The order of the low levels of BeHeH⁵⁺ (isosceles triangle with apex angle 120°, R = 1 bohr)

Two electrons move in the continuum around fixed nuclei: Be and H are each a distance R from He, at an angle of 120°, where R = 1. In atomic units Ĥ = h₁ + h₂ + 1/r₁₂, with h = −∇²/2 − 4/r_Be − 2/r_He − 1/r_H. Energies omit the nuclear repulsion, 2/1 + 8/1 + 4/1.732 ≈ 12.309. The point group is Cs, with Be at (0.52, 0, 0), He at (−0.46, −0.24, 0) and H at (−1.15, 0.48, 0). Levels are numbered 1¹A′, 2¹A′, … in each sector. How much of their order can be proved?

Bounds are rounded outwards (lower ones down, upper ones up). Gaps come from the printed numbers.

The states of h below −1.23 are counted by the eigenvalues above 1 of its Birman–Schwinger kernel. Expanding that in 1950 Sturmians, with a bound on the rest, shows that eigenvalue number 30 is at most 0.966, so there are only 29: 19×a′ + 10×a″. Gaussian orbitals |i⟩ approximate those, and 5×a′ + 2×a″ more allow for correlation. Bounds on their residuals prove h ≥ Σ eᵢ|i⟩⟨i| − 1.23(1 − P), where P projects on all 36. These are the main ones used below, with their radius about the centre of charge, their mean inverse distance from each kind of centre (which shows where they sit) and their e:

orbital | √⟨r²⟩ | ⟨1/r_Be⟩ | ⟨1/r_He⟩ | ⟨1/r_H⟩ | e
1a′ | 0.642 | 3.93 | 1.07 | 0.60 | −10.650
2a′ | 0.828 | 1.23 | 2.31 | 1.02 | −6.347
3a′ | 1.15 | 1.06 | 0.98 | 0.83 | −4.318
1a″ | 1.15 | 1.12 | 0.93 | 0.62 | −4.203
4a′ | 1.6 | 1.05 | 0.71 | 0.56 | −3.636
5a′ | 1.5 | 0.91 | 0.86 | 1.19 | −3.274

Without repulsion a configuration has its bare energy, the sum of its e. A state with an electron outside P is only known to lie above −10.650 − 1.23 = −11.880, a ceiling on every bound from these orbitals. Bazley's projection restores part of the repulsion: by Cauchy–Schwarz, 1/r₁₂ is at least the operator that is (Q r₁₂ Q)⁻¹ on a set Q of configurations and 0 elsewhere, so that replacement lowers every level. Here Q holds all 1296 products, and the true Ĥ in the same space gives upper bounds (30 s). Each gap is relative to the level's distance below the one-electron ion at −10.643.

level | leading configuration (uncertified) | its bare energy | lower | upper | gap
1¹A′ | (1a′)² 97% | −10.650 − 10.650 = −21.300 | −19.219 | −18.995 | 2.7%
1³A′ | 1a′ 2a′ 99% | −10.650 − 6.347 = −16.997 | −16.062 | −16.033 | 0.54%
2¹A′ | 1a′ 2a′ 96% | −10.650 − 6.347 = −16.997 | −15.861 | −15.763 | 1.9%
2³A′ | 1a′ 3a′ 96% | −10.650 − 4.318 = −14.968 | −14.084 | −14.057 | 0.79%
3¹A′ | 1a′ 3a′ 93% | −10.650 − 4.318 = −14.968 | −14.012 | −13.961 | 1.5%
1³A″ | 1a′ 1a″ 97% | −10.650 − 4.203 = −14.853 | −13.926 | −13.895 | 0.95%
1¹A″ | 1a′ 1a″ 95% | −10.650 − 4.203 = −14.853 | −13.839 | −13.781 | 1.8%
3³A′ | 1a′ 4a′ 95% | −10.650 − 3.636 = −14.286 | −13.482 | −13.452 | 1.1%
4¹A′ | 1a′ 4a′ 89% | −10.650 − 3.636 = −14.286 | −13.404 | −13.342 | 2.3%
4³A′ | 1a′ 5a′ 95% | −10.650 − 3.274 = −13.924 | −13.230 | −13.196 | 1.3%
5¹A′ | 1a′ 5a′ 90% | −10.650 − 3.274 = −13.924 | −13.151 | −13.068 | 3.4%

The same calculation puts every other level at −12.805 or above, so exactly 6·1 + 5·3 = 21 states lie lower, counting each level's spin and spatial degeneracy. The proved order is 1¹A′ < 1³A′ < 2¹A′ < 2³A′ < 3¹A′ < 1³A″ < 1¹A″ < 3³A′ < 4¹A′ < 4³A′ < 5¹A′.

Separate Temple–Lehmann bounds with correlated Gaussians narrow 1¹A′ to [−19.0091644, −19.0091382], 1³A′ to [−16.035877, −16.035682] and 1³A″ to [−13.89996, −13.89894].

Where one configuration makes up at least half of both a triplet and a singlet of the same symmetry, the best of these enclosures test Hund's rule. The means are those of the pure configuration in each spin:

configuration | levels | ⟨r₁₂⟩ | ⟨1/r₁₂⟩ | singlet − triplet | lower level
1a′ 2a′ | 1³A′, 2¹A′ | 1.17, 1.06 | 0.977, 1.26 | [0.174682, 0.272877] | triplet
1a′ 3a′ | 2³A′, 3¹A′ | 1.25, 1.17 | 0.957, 1.11 | [0.045, 0.123] | triplet
1a′ 1a″ | 1³A″, 1¹A″ | 1.19, 1.11 | 0.998, 1.17 | [0.05994, 0.11896] | triplet
1a′ 4a′ | 3³A′, 4¹A′ | 1.39, 1.35 | 0.867, 1.04 | [0.048, 0.140] | triplet
1a′ 5a′ | 4³A′, 5¹A′ | 1.68, 1.65 | 0.739, 0.874 | [0.045, 0.162] | triplet